Three charges in a plane: a lower bound from the local energy, built term by term

Particles 1 and 2 move in the xy plane with masses 1 and 4 and charges −1 and −1, around a fixed particle 3 of charge 4. The distances of 1 and 2 from 3 are a and b, and from each other u. Throughout, ∇² stands for Σ∇ᵢ²/mᵢ and ∇f·∇g for Σ∇ᵢf·∇ᵢg/mᵢ, summed over the moving particles. E is the ground-state energy. In units with ħ = 1, in which the Coulomb energy of unit charges at unit distance is 1,
  H = −∇²/2 + V, with V = −4/a − 4/b + 1/u.
A large variational calculation gives E ≈ −147.050 (computed), and the continuum starts at −128. The task is to prove a lower bound without a basis set.

The configurations are |a − b| ≤ u ≤ a + b. The cosines of the triangle's angles at 1, 2 and 3 are c₁ = (a² + u² − b²)/(2au), c₂ = (b² + u² − a²)/(2bu) and c = (a² + b² − u²)/(2ab). The lowest state is unique and has no nodes, so it is a function of a, b and u. With Δ = ∇²,
  |∇a|² = 1, |∇b|² = 1/4, |∇u|² = 5/4, ∇a·∇b = 0, ∇a·∇u = c₁, ∇b·∇u = c₂/4, Δa = 1/a, Δb = 1/(4b), Δu = 5/(4u).

The local energy of φ = exp(−S) is
  W = Hφ/φ = V + ΔS/2 − |∇S|²/2.
For any state ψ of this form, integration by parts gives ⟨ψ|H − W|ψ⟩ = ∫|∇ψ − ψ∇φ/φ|²/2 ≥ 0, so E ≥ inf W (Barta's inequality). Here S must be finite inside the region. It may have cusps, but no kink across a surface, which would add a delta function to W. W is concave in the coefficients of S, so optimizing them is a convex problem with one constraint for each configuration, and only a few constraints are active. Adding a multiple of f to S changes W at the rate Δf/2 − ∇S·∇f. It can raise the best bound by at most its coefficient times the sum of these rates, weighted by the active constraints' Lagrange multipliers. Limits are for ε → 0⁺. Where W diverges, the constraint is that its leading coefficient is not negative, and the rates are those of that coefficient. The rates use the printed coefficients. Multipliers and optimized values are only computed. The multipliers add up to 1, apart from those where W diverges, and negligible ones are left out. “Proved” means that W ≥ the bound, with its denominators cleared, was verified rigorously for all configurations by Bernstein subdivision. Proved bounds are rounded down, and the gaps and their percentages come from the bounds and E as printed.

Start with S = αa + βb + γu, for which
  W = (α − 8)/(2a) + (β − 32)/(8b) + (5γ + 8)/(8u) − α²/2 − β²/8 − 5γ²/8 − αγc₁ − βγc₂/4.
With γ = 0, β = 32 and α = 8, E ≥ −160 is proved, which leaves a gap of 13 to the computed E.
At the optimum, the active constraints are:
  (1) a = 1/ε + 0.05, b = 0.05, u = 1/ε (particle 1 far away, in line on the same side of 3): W → −α²/2 − αγ − β²/8 + βγ/4 − 5γ²/8 + 5β/2 − 80, multiplier 1
  (2) a = 0.05 + ε, b = ε, u = 0.05 (particle 2 at 3, in line on the same side of 3): εW → β/8 − 4, multiplier 44
  (3) a = ε, b = 0.05 + ε, u = 0.05 (particle 1 at 3, in line on the same side of 3): εW → α/2 − 4, multiplier 16
Constraint (1) lies on a = 1/ε + ℓ, b = ℓ, u = 1/ε for some ℓ, where
  W → (β − 32)/(8ℓ) − (α + γ)²/2 − (β − γ)²/8.

Each new term comes from a scan of simple ones, with constants sized from the variational wave function. Every candidate in turn is added, with all the coefficients roughly optimized, and one is picked by how much of the gap it closes, with a penalty for a long Δf. The other candidates shown are sampled afterwards, favouring those that gain, but leaving out any that beat it or nearly tie. Pairs of the candidates shown are tried too, though some may be skipped. A pair is kept only if it looks clearly better than those tried that include the term picked and have no tiny coefficient. The search also tries dropping a term that it added earlier, or changing any constant in it. These tries are reported only when they are adopted.

Round 1. About 190 candidates are tried for a term δf, including these:
  f = (a − b)²/(0.05 + u), Δf = 2(a − b)/(a(0.05 + u)) − (a − b)/(2b(0.05 + u)) + 5/(2(0.05 + u)) − 5(a − b)²/(4u(0.05 + u)²) + (a − b)(c₂ − 4c₁)/(0.05 + u)² + 5(a − b)²/(2(0.05 + u)³).
  f = ln(1/1000 + (u − a)²), Δf = −2(u − a)/(a(1/1000 + (u − a)²)) + 5(u − a)/(2u(1/1000 + (u − a)²)) + (9 − 8c₁)/(2(1/1000 + (u − a)²)) + (8c₁ − 9)(u − a)²/(1/1000 + (u − a)²)².
  f = b²/(a + u), Δf = 1/(a + u) − b²/(a(a + u)²) − 5b²/(4u(a + u)²) − bc₂/(a + u)² + b²(9 + 8c₁)/(2(a + u)³).
The rates are left out, because not all their weighted sums are reliable.
With all the coefficients optimized again:
  f | best δ | bound
  (a − b)²/(0.05 + u) | no gain (meaning under about 1% of what is left to gain)
  ln(1/1000 + (u − a)²) | no gain
  b²/(a + u) | −0.41 | −158.0
Keep b²/(a + u), so that S = αa + βb + γu + δb²/(a + u).
With δ = −0.4, γ = −0.2, β = 32 and α = 7.8, E ≥ −158.6 is proved, which leaves a gap of 12.
At the optimum, the active constraints are:
  (1) a = 1/ε² + 1/ε, b = 1/ε, u = 1/ε² (both far away, in line on the same side of 3): W → −α²/2 − αγ − β²/8 + βγ/4 − 5γ²/8, multiplier 0.9
  (2) a = 1/ε, b = 1/ε², u = 1/ε² + 1/ε (both far away, in line on opposite sides of 3): W → −α²/2 − αγ + 2αδ − β²/8 − βγ/4 − βδ/4 − 5γ²/8 + 7γδ/4 − 17δ²/8, multiplier 0.1
  (3) a = 1/ε + ε, b = ε, u = 1/ε (particle 2 at 3, particle 1 far away, in line on the same side of 3): εW → β/8 − 4, multiplier 62
  (4) a = 0.14ε, b = ε, u = 1.14ε (both at 3, in line on opposite sides of 3): the coefficient of 1/ε in W, multiplier 2.1

Round 2. About 190 candidates are tried for a term ηf, including these:
  f = u²/(0.2 + a + b), Δf = 5/(0.2 + a + b) − u²/(a(0.2 + a + b)²) − u²/(4b(0.2 + a + b)²) − u(4c₁ + c₂)/(0.2 + a + b)² + 5u²/(2(0.2 + a + b)³).
  f = au/(a + u), Δf = (5a⁴ + 3a³u − 8ab²u + 4au³ + 4u⁴)/(4au(a + u)³).
  f = 1/(1 + a + u), Δf = −1/(a(1 + a + u)²) − 5/(4u(1 + a + u)²) + (9 + 8c₁)/(2(1 + a + u)³).
  f = (b − u)³/(0.2 + a)², Δf = 3(b − u)²/(4b(0.2 + a)²) − 15(b − u)²/(4u(0.2 + a)²) + 3(3 − c₂)(b − u)/(0.2 + a)² − 2(b − u)³/(a(0.2 + a)³) + 12c₁(b − u)²/(0.2 + a)³ + 6(b − u)³/(0.2 + a)⁴.
  f = ln(0.05 + a + b), Δf = 1/(a(0.05 + a + b)) + 1/(4b(0.05 + a + b)) − 5/(4(0.05 + a + b)²).
  f = ln(0.5 + a), Δf = 2/(a(1 + 2a)²).
With all the coefficients optimized again:
  f | rates at (1), (2), (3), (4) | weighted sum | best η | bound
  u²/(0.2 + a + b) | 17, −16, −0.13, 0 | 5.6 | 0.087 | −157.7
  au/(a + u) | −1.8, −8.4, 0, 2.4 | 2.6 | 0.50 | −156.9
  1/(1 + a + u) | 0, 0, 0, −4.1 | −8.6 | −0.44 | −156.1
  (b − u)³/(0.2 + a)² | −41, 8.4, 0.38, 0 | −13 | −0.024 | −157.8
  ln(0.05 + a + b) | 0, 0, 0, 74 | 160 | 0.053 | −156.0
  ln(0.5 + a) | 0, 0, 0, 7.1 | 15 | 0.86 | −154.3
Keep ln(0.5 + a), so that S = αa + βb + γu + δb²/(a + u) + η ln(0.5 + a).
With η = 0.9, δ = −0.5, γ = −0.5, β = 32.1 and α = 6, E ≥ −154.6 is proved, which leaves a gap of 7.6.
At the optimum, the active constraints are:
  (1) a = 0.1832, b = 0.0112, u = 0.172 (in line on the same side of 3): multiplier 0.709
  (2) a = 0.0262, b = 0.227, u = 0.2532 (in line on opposite sides of 3): multiplier 0.26
  (3) a = 0.07, b = 1/ε + 0.07, u = 1/ε (particle 2 far away, in line on the same side of 3): multiplier 0.03
  (4) a = 0.05, b = 1.01, u = 1.04 (126° apart as seen from 3): multiplier 0.001
Constraint (3) lies on a = ℓ, b = 1/ε + ℓ, u = 1/ε for some ℓ, where
  W → (α − δ − 8)/(2ℓ) − (β + γ + δ)²/8 + η/(2ℓ(0.5 + ℓ)) − η/(2(0.5 + ℓ)²) − (α − γ + η/(0.5 + ℓ))²/2.

Round 3. About 190 candidates are tried for a term ζf, including these:
  f = u²/(0.1 + a + b + u), Δf = 5/(0.1 + a + b + u) − u²/(a(0.1 + a + b + u)²) − u²/(4b(0.1 + a + b + u)²) − u(25 + 16c₁ + 4c₂)/(4(0.1 + a + b + u)²) + u²(5 + 4c₁ + c₂)/(0.1 + a + b + u)³.
  f = a²/(0.5 + b + u), Δf = 4/(0.5 + b + u) − a²/(4b(0.5 + b + u)²) − 5a²/(4u(0.5 + b + u)²) − 4ac₁/(0.5 + b + u)² + a²(3 + c₂)/(0.5 + b + u)³.
  f = u²/(0.3 + a + b + u), Δf = 5/(0.3 + a + b + u) − u²/(a(0.3 + a + b + u)²) − u²/(4b(0.3 + a + b + u)²) − u(25 + 16c₁ + 4c₂)/(4(0.3 + a + b + u)²) + u²(5 + 4c₁ + c₂)/(0.3 + a + b + u)³.
  f = a²/(0.05 + b + u), Δf = 4/(0.05 + b + u) − a²/(4b(0.05 + b + u)²) − 5a²/(4u(0.05 + b + u)²) − 4ac₁/(0.05 + b + u)² + a²(3 + c₂)/(0.05 + b + u)³.
  f = a²/(0.2 + b + u)², Δf = 4/(0.2 + b + u)² − a²/(2b(0.2 + b + u)³) − 5a²/(2u(0.2 + b + u)³) − 8ac₁/(0.2 + b + u)³ + 3a²(3 + c₂)/(0.2 + b + u)⁴.
  f = (u − a)²/(0.01 + b), Δf = −2(u − a)/(a(0.01 + b)) + 5(u − a)/(2u(0.01 + b)) + (9 − 8c₁)/(2(0.01 + b)) − (u − a)²/(4b(0.01 + b)²) − c₂(u − a)/(0.01 + b)² + (u − a)²/(2(0.01 + b)³).
With all the coefficients optimized again:
  f | rates at (1), (2), (3), (4) | weighted sum | best ζ | bound
  u²/(0.1 + a + b + u) | 3.8, −9.3, 2.4, −7.4 | 0.34 | 0.43 | −154.2
  a²/(0.5 + b + u) | −2.0, 1.6, 0, 0.47 | −1.0 | −0.78 | −153.7
  u²/(0.3 + a + b + u) | 3.0, −7.2, 2.4, −7.0 | 0.32 | no gain
  a²/(0.05 + b + u) | −11, 2.9, 0, 0.57 | −7.0 | −0.62 | −152.0
  a²/(0.2 + b + u)² | −21, 3.2, 0, 0.24 | −14 | −0.29 | −152.1
  (u − a)²/(0.01 + b) | −7.8, −40, 10, −19 | −16 | −0.11 | −153.5
Keep a²/(0.05 + b + u), so that S = αa + βb + γu + δb²/(a + u) + η ln(0.5 + a) + ζa²/(0.05 + b + u).
With ζ = −0.6, η = 0.5, δ = −0.7, γ = −0.7, β = 32 and α = 7, E ≥ −152.3 is proved, which leaves a gap of 5.3.
At the optimum, the active constraints are:
  (1) a = 0.177, b = 0.027, u = 0.15 (in line on the same side of 3): multiplier 0.38
  (2) a = 0.0276, b = 0.0584, u = 0.0654 (92° apart as seen from 3): multiplier 0.31
  (3) a = 0.17, b = 1/ε + 0.1, u = 1/ε + 0.07 (particle 2 far away, 80° apart as seen from 3): multiplier 0.21
  (4) a = 0.21, b = 1/ε + 0.01, u = 1/ε + 0.2 (particle 2 far away, 155° apart as seen from 3): multiplier 0.06
  (5) a = 0.2, b = 1/ε + 0.2, u = 1/ε (particle 2 far away, in line on the same side of 3): multiplier 0.04
  (6) a = ε + ε², b = ε², u = ε (both at 3, in line on the same side of 3): ε²W → β/8 − 4, multiplier 43

Round 4. About 190 candidates are tried for a term κf, including these:
  f = bu/(0.5 + b + u), Δf = 5b/(4u(0.5 + b + u)) + u/(4b(0.5 + b + u)) + c₂/(2(0.5 + b + u)) − b(15 + 2c₂)/(4(0.5 + b + u)²) − u(3 + 2c₂)/(4(0.5 + b + u)²) + bu(3 + c₂)/(0.5 + b + u)³.
  f = b/(0.3 + a + u), Δf = 1/(4b(0.3 + a + u)) − b/(a(0.3 + a + u)²) − 5b/(4u(0.3 + a + u)²) − c₂/(2(0.3 + a + u)²) + b(9 + 8c₁)/(2(0.3 + a + u)³).
  f = bu/(0.2 + b + u), Δf = 5b/(4u(0.2 + b + u)) + u/(4b(0.2 + b + u)) + c₂/(2(0.2 + b + u)) − b(15 + 2c₂)/(4(0.2 + b + u)²) − u(3 + 2c₂)/(4(0.2 + b + u)²) + bu(3 + c₂)/(0.2 + b + u)³.
  f = u², Δf = 5. It makes ε²W → −5κ²/2 at a = 0.05, b = 1/ε + 0.05, u = 1/ε, so κ = 0.
  f = ln(0.2 + a + b), Δf = 1/(a(0.2 + a + b)) + 1/(4b(0.2 + a + b)) − 5/(4(0.2 + a + b)²).
With all the coefficients optimized again:
  f | rates at (1), (2), (3), (4), (5), (6) | weighted sum | best κ | bound
  bu/(0.5 + b + u) | −0.98, −0.49, −3.5, −5.7, −1.7, 0 | −1.7 | −0.65 | −151.1
  b/(0.3 + a + u) | −4.7, −16, 0, 0, 0, 0.42 | 11 | 0.23 | −150.4
  bu/(0.2 + b + u) | −1.8, −1.2, −3.5, −5.7, −1.7, 0 | −2.2 | −0.65 | −150.9
  ln(0.2 + a + b) | −22, 8.8, 0, 0, 0, 0.63 | 21 | 0.14 | −150.7
Keep b/(0.3 + a + u), so that S = αa + βb + γu + δb²/(a + u) + η ln(0.5 + a) + ζa²/(0.05 + b + u) + κb/(0.3 + a + u).
With κ = 0.23, ζ = −0.75, η = 0.1, δ = −0.6, γ = −0.64, β = 31.27 and α = 7.94, E ≥ −150.6 is proved, which leaves a gap of 3.6.
At the optimum, the active constraints are:
  (1) a = 0.183, b = 0.0141, u = 0.1771 (63° apart as seen from 3): multiplier 0.53
  (2) a = 0.0355, b = 0.0726, u = 0.0691 (70° apart as seen from 3): multiplier 0.41
  (3) a = 1, b = 0.01, u = 1.01 (in line on opposite sides of 3): multiplier 0.04
  (4) a = 0.5, b = 1/ε + 0.5, u = 1/ε (particle 2 far away, in line on the same side of 3): W → −α²/2 + αγ − αη − β²/8 − βγ/4 − βδ/4 − 5γ²/8 − γδ/4 + γη − δ²/8 − η²/2 + α − δ + η/2 − 8, multiplier 0.02
  (5) a = 0.02 + ε, b = ε, u = 0.02 (particle 2 at 3, in line on the same side of 3): εW → β/8 − ζ/98 + 25κ/68 − 4, multiplier 16

Round 5. About 180 candidates are tried for a term νf, including these:
  f = 1/(1 + a + b + u), Δf = −1/(a(1 + a + b + u)²) − 1/(4b(1 + a + b + u)²) − 5/(4u(1 + a + b + u)²) + (5 + 4c₁ + c₂)/(1 + a + b + u)³.
  f = b²/(0.1 + a + u), Δf = 1/(0.1 + a + u) − b²/(a(0.1 + a + u)²) − 5b²/(4u(0.1 + a + u)²) − bc₂/(0.1 + a + u)² + b²(9 + 8c₁)/(2(0.1 + a + u)³).
  f = u²/(0.1 + a + b + u).
  f = (u − a)²/(0.1 + b), Δf = −2(u − a)/(a(0.1 + b)) + 5(u − a)/(2u(0.1 + b)) + (9 − 8c₁)/(2(0.1 + b)) − (u − a)²/(4b(0.1 + b)²) − c₂(u − a)/(0.1 + b)² + (u − a)²/(2(0.1 + b)³).
  f = 1/(0.3 + a + b + u), Δf = −1/(a(0.3 + a + b + u)²) − 1/(4b(0.3 + a + b + u)²) − 5/(4u(0.3 + a + b + u)²) + (5 + 4c₁ + c₂)/(0.3 + a + b + u)³.
With all the coefficients optimized again:
  f | rates at (1), (2), (3), (4), (5) | weighted sum | best ν | bound
  1/(1 + a + b + u) | 3.35, 0.760, 1.90, 0, −0.116 | 0.31 | no gain
  b²/(0.1 + a + u) | 0.62, −3.1, 0.16, −8.5, 0 | −1.1 | −0.62 | −150.0
  u²/(0.1 + a + b + u) | 0.93, 3.0, −9.8, 4.7, −0.0026 | 1.4 | 1.4 | −149.3
  (u − a)²/(0.1 + b) | 1.7, 9.2, 0.41, 25, 0 | 5.2 | 0.25 | −149.7
  1/(0.3 + a + b + u) | 21.1, 22.4, 3.31, 0, −1.08 | 3.2 | no gain
Keep u²/(0.1 + a + b + u), so that S = αa + βb + γu + δb²/(a + u) + η ln(0.5 + a) + ζa²/(0.05 + b + u) + κb/(0.3 + a + u) + νu²/(0.1 + a + b + u).
With ν = 1.4, κ = 0.15, ζ = −0.74, η = 0.5, δ = −0.44, γ = −1.46, β = 31.64 and α = 7.22, E ≥ −149.4 is proved, which leaves a gap of 2.4.
At the optimum, the active constraints are:
  (1) a = 0.0705, b = 0.0119, u = 0.0586 (in line on the same side of 3): multiplier 0.3894
  (2) a = 0.389, b = 0.0114, u = 0.4004 (in line on opposite sides of 3): multiplier 0.33
  (3) a = 0.0452, b = 0.1335, u = 0.1237 (68° apart as seen from 3): multiplier 0.16
  (4) a = 0.022, b = 0.12, u = 0.142 (in line on opposite sides of 3): multiplier 0.07
  (5) a = 0.1, b = 0.5, u = 0.4 (in line on the same side of 3): multiplier 0.05
  (6) a = 0.008, b = 0.005, u = 0.003 (in line on the same side of 3): multiplier 0.0006

Round 6. About 180 candidates are tried for a term τf, including these:
  f = u(a − b)/(0.5 + a + b).
  f = ln(0.01 + b), Δf = 25/(b(1 + 100b)²).
  f = (a − b)²/(0.05 + u).
  f = bu/(0.2 + b + u)², Δf = 5b/(4u(0.2 + b + u)²) + u/(4b(0.2 + b + u)²) + c₂/(2(0.2 + b + u)²) − b(15 + 2c₂)/(2(0.2 + b + u)³) − u(3 + 2c₂)/(2(0.2 + b + u)³) + 3bu(3 + c₂)/(0.2 + b + u)⁴.
With all the coefficients optimized again:
  f | rates at (1), (2), (3), (4), (5), (6) | weighted sum | best τ | bound
  u(a − b)/(0.5 + a + b) | 2.9, −8.4, 1.2, 7.9, −2.6, 3.9 | −1.0 | −0.12 | −149.23
  ln(0.01 + b) | −150, −130, −53, −58, −15, 560 | −110 | −0.00097 | −149.23
  (a − b)²/(0.05 + u) | −3.1, −2.5, −2.2, −7.2, −8.9, 25 | −3.3 | −0.23 | −148.71
  bu/(0.2 + b + u)² | −1.4, 2.1, −4.1, −6.1, −0.37, 18 | −0.94 | −0.10 | −149.24
Keep (a − b)²/(0.05 + u), so that S = αa + βb + γu + δb²/(a + u) + η ln(0.5 + a) + ζa²/(0.05 + b + u) + κb/(0.3 + a + u) + νu²/(0.1 + a + b + u) + τ(a − b)²/(0.05 + u).
With τ = −0.24, ν = 1.3, κ = 0.18, ζ = −0.44, η = 0.4, δ = −0.16, γ = −1.36, β = 31.405 and α = 7.17, E ≥ −148.77 is proved, which leaves a gap of 1.7.

In all, S = 7.17a + 31.405b − 1.36u − 0.16b²/(a + u) + 0.4 ln(0.5 + a) − 0.44a²/(0.05 + b + u) + 0.18b/(0.3 + a + u) + 1.3u²/(0.1 + a + b + u) − 0.24(a − b)²/(0.05 + u)
gives E ≥ −148.77. The gap is 13% of the first one, and 9.0% of the binding energy. Optimized, all the terms give −148.71, and leaving out one that was added earlier would give:
  without b²/(a + u): −149.3
  without ln(0.5 + a): −149.5
  without a²/(0.05 + b + u): −149.9
  without b/(0.3 + a + u): −150.8
  without u²/(0.1 + a + b + u): −149.9